Weighted clusters for the spin-1/2 Heisenberg model on a bond-depleted simple cubic lattice, J = (1, 1, 0.5)

Spins 1/2 sit on an infinite simple cubic lattice with 1/3 of its bonds removed. Its 3D cell has eight sites (A1 to A4, B1 to B4), and A1(1,0,0) is A1 shifted by (1,0,0) cells. Each cell's 16 bonds form three symmetry classes:
class 1, J₁ = 1: A1–A1(1,0,0), A2–A2(1,0,0), A3–A3(1,0,0), A4–A4(1,0,0) (making chains)
class 2, J₂ = 1: A1–B1, A1–B3, A2–B1, A2–B3, A3–B2, A3–B4, A4–B2, A4–B4 (making squares)
class 3, J₃ = 0.5: A1–A3(0,0,1), A1–A4(0,1,1), A2–A3, A2–A4(0,1,0) (making squares)
H = Σ J Sᵢ·Sⱼ counts each bond once, with ħ = 1. Bound the ground-state energy per site, e.

Bounds are rounded outwards (lower ones down, upper ones up). Unless stated otherwise, gaps and percentages come from the printed numbers.

Let c₁, c₂, c₃ be the means of ⟨S·S⟩ over each class. Then e = 0.5 c₁ + c₂ + 0.25 c₃. Adding angular momenta shows 2c₂ + c₃ ≥ −5/4 on a three-arm star (A1, B1, B3, A3(0,0,1)) and 2c₁ + 2c₂ ≥ −3/2 on a four-arm star (A1, B1, B3, A1(1,0,0), A1(−1,0,0)). Multiplying by 0.25 and 0.25 and summing gives e ≥ −0.6875.

Any state bounds e from above. These repeat a unit along the given cell vectors, perhaps with commuting or disjoint gates on top, so that interval arithmetic can evaluate them on the infinite lattice.
optimized unit | repeated by | e ≤
16 unentangled spins | (2,0,0) (0,1,0) (0,0,1) | −0.4375 + 10⁻⁶
16 spins with 32 commuting gates exp(−iθSᶻSᶻ), one a bond, in local axes | (2,0,0) (0,1,0) (0,0,1) | −0.5562
one 16-site cluster | (2,0,0) (0,1,0) (0,0,1) | −0.5560
one 16-site cluster joined by two 4-site gates | (2,0,0) (0,1,0) (0,0,1) | −0.5703

For Anderson's cluster bound, spread one cell's total couplings, 4 for c₁, 8 for c₂ and 2 for c₃, over the matching terms in a cluster, to make an operator W. Averaged over its symmetry copies, ⟨W⟩ = 8e in the ground state, so e ≥ λ/8 for its lowest eigenvalue λ. The weights can be tuned, and other terms added with weights that cancel over equivalent places, since neither changes that average. These are six of 50 clusters tried with tuned weights, each the best trade-off of bound and simplicity in its size range, except V, picked as a weaker contrast:
I, A1 with its six neighbours: A1, A1(1,0,0), A1(−1,0,0), A3(0,0,1), A4(0,1,1), B1, B3
II, a class-2 square with five of its eight neighbours: A1, B1, A2, B3, A1(−1,0,0), A1(1,0,0), A2(−1,0,0), A3(0,0,1), A4(0,1,1)
III, A1 with its six neighbours and three further sites: A1, B1, B3, A2, A1(1,0,0), A1(−1,0,0), A3(0,0,1), A4(0,1,1), A2(1,0,0), A2(−1,0,0)
IV, a class-2 square with its eight neighbours: A1, B1, A2, B3, A1(1,0,0), A1(−1,0,0), A2(1,0,0), A2(−1,0,0), A3, A3(0,0,1), A4(0,1,0), A4(0,1,1)
V, B1 with its two neighbours and ten further sites: B1, A1, A2, A4(0,1,0), A4(0,1,1), A1(1,0,0), A1(−1,0,0), A2(1,0,0), A2(−1,0,0), B1(1,0,0), B1(−1,0,0), B3(1,0,0), B3(−1,0,0)
VI, a class-2 square with its eight neighbours and four further sites: A1, B1, A2, B3, A1(1,0,0), A1(−1,0,0), A2(1,0,0), A2(−1,0,0), A3, A3(0,0,1), A4(0,1,0), A4(0,1,1), B1(1,0,0), B1(−1,0,0), B3(1,0,0), B3(−1,0,0)

The table has certified lower bounds on e, with the number of free weights in brackets. The gap is from a row's best bound to the best trial state's energy, relative to that energy's magnitude, 0.5703.
cluster | sites | bonds by class | equal weights | tuned weights | added pair terms | added four-site terms | gap | seconds
I | 7 | 2+2+2 | −0.6311 | none free | none free | none free | 11% | <0.1
II | 9 | 3+4+2 | −0.6343 | −0.6203 (3) | −0.6166 (9) | −0.6166 (61) | 8.1% | 0.5
III | 10 | 4+4+2 | −0.6220 | −0.6171 (2) | −0.6147 (6) | −0.6147 (36) | 7.8% | 0.6
IV | 12 | 4+4+4 | −0.6137 | none free | −0.6126 (1) | none free | 7.4% | 0.4
V | 13 | 4+10+2 | −0.6842 | −0.6693 (2) | −0.6597 (7) | not run | 16% | 0.9
VI | 16 | 4+12+4 | −0.6260 | −0.6039 (1) | −0.6006 (4) | not run | 5.3% | 12
On VI, tuned weights close 40% of the gap from −0.6260 and added pair terms 5.9%. The 12 sites of IV beat the 13 of V by 0.0471.

Number the sites of VI from 1 to 16. Each row's terms share its weight evenly.
for | terms | equal weight | mean in a ground state of that W | tuned weight
c₁ | 1–5, 1–6, 3–7, 3–8 | 4 | −0.291 | 4
c₂ | 1–2, 1–4, 2–3, 3–4 | 8/3 | −0.341 | 6.3
c₂ | 5–13, 5–15, 6–14, 6–16, 7–13, 7–15, 8–14, 8–16 | 16/3 | −0.440 | 1.7
c₃ | 1–10, 1–12, 3–9, 3–11 | 2 | −0.294 | 2
Equal weights let c₂ be −0.440 on 5–13 but −0.341 on the equivalent 1–2. Tuning gives these two terms the weights 0.21 and 1.6, and both means become −0.403 in a mixture of the tuned W's lowest states. For total Sᶻ = 0, 1, 2, 3, 4, W's lowest levels are −4.8306, −4.8306, −4.8306, −4.6892, −4.4886, and no other sector goes below the least of them. With these rounded weights, interval Cholesky factorization proves W ≥ −4.8306, so e ≥ −0.6039.

That optimum still tells apart operators that the lattice makes equivalent. Added terms equalize the sets (a) and (b) in turn, each the best of up to four tried, using two of the three further free weights.
set | added terms | mean just before its turn | weight
(a) | S·S on 1–3 | 0.218 | −0.56
(a) | S·S on 5–7, 6–8 | 0.237 | 0.56
(b) | S·S on 1–13, 1–14, 1–15, 1–16, 3–13, 3–14, 3–15, 3–16 | 0.197 | −3.57
(b) | S·S on 2–5, 2–6, 2–7, 2–8, 4–5, 4–6, 4–7, 4–8 | 0.201 | 3.57
The four earlier weights are now 4, 6.22, 1.78, 2. With this rounding, W ≥ −4.8050, so e ≥ −0.6007, a gain of 0.0032. With unrounded weights, the two steps bring 80% and 20% of the gain. The table's −0.6006 comes from a separate certificate, with all four free weights tuned to seven decimals.

The best lower bound is the table's entry for VI with added pair terms, whose certificate isn't printed. So −0.6006 ≤ e ≤ −0.5703, which is 0.1328 to 0.1631 below the unentangled state's −0.4375. Quantum Monte Carlo on 1280 sites at temperature 1/40 gives an uncertified −0.5764 ± 0.0001, 80% of the way from the lower bound to the upper.
uncertified mean | optimum of cluster VI | best trial state | difference × coefficient in e
c₁ | −0.2755 | −0.2555 | 0.0100
c₂ | −0.4064 | −0.3979 | 0.0085
c₃ | −0.2256 | −0.1790 | 0.0117
The last column adds up to 0.0302, which differs from cluster VI's gap of 0.0303 owing to rounding.

Reusing cluster IV, without added terms, at other values of J₃ gives these bounds, beside its uncertified means:
J₃ | e ≥ | c₁ | c₂ | c₃
−0.1 | −0.5805 | −0.27 | −0.43 | 0.20
0.1 | −0.5776 | −0.27 | −0.43 | −0.15
0.3 | −0.5939 | −0.28 | −0.43 | −0.18
0.7 | −0.6366 | −0.29 | −0.41 | −0.24
0.9 | −0.6623 | −0.28 | −0.40 | −0.27
1.3 | −0.7212 | −0.28 | −0.38 | −0.32
Used as a trial state at another J₃, the original ground state has energy e + (0.5 c₃)(J₃ − 0.5), which can't be below that row's bound. Since e ≤ −0.5703, J₃ = 1.3 gives c₃ ≥ (−0.7212 + 0.5703)/0.4 ≥ −0.378 and J₃ = −0.1 gives c₃ ≤ (−0.5805 + 0.5703)/(−0.3) ≤ 0.034.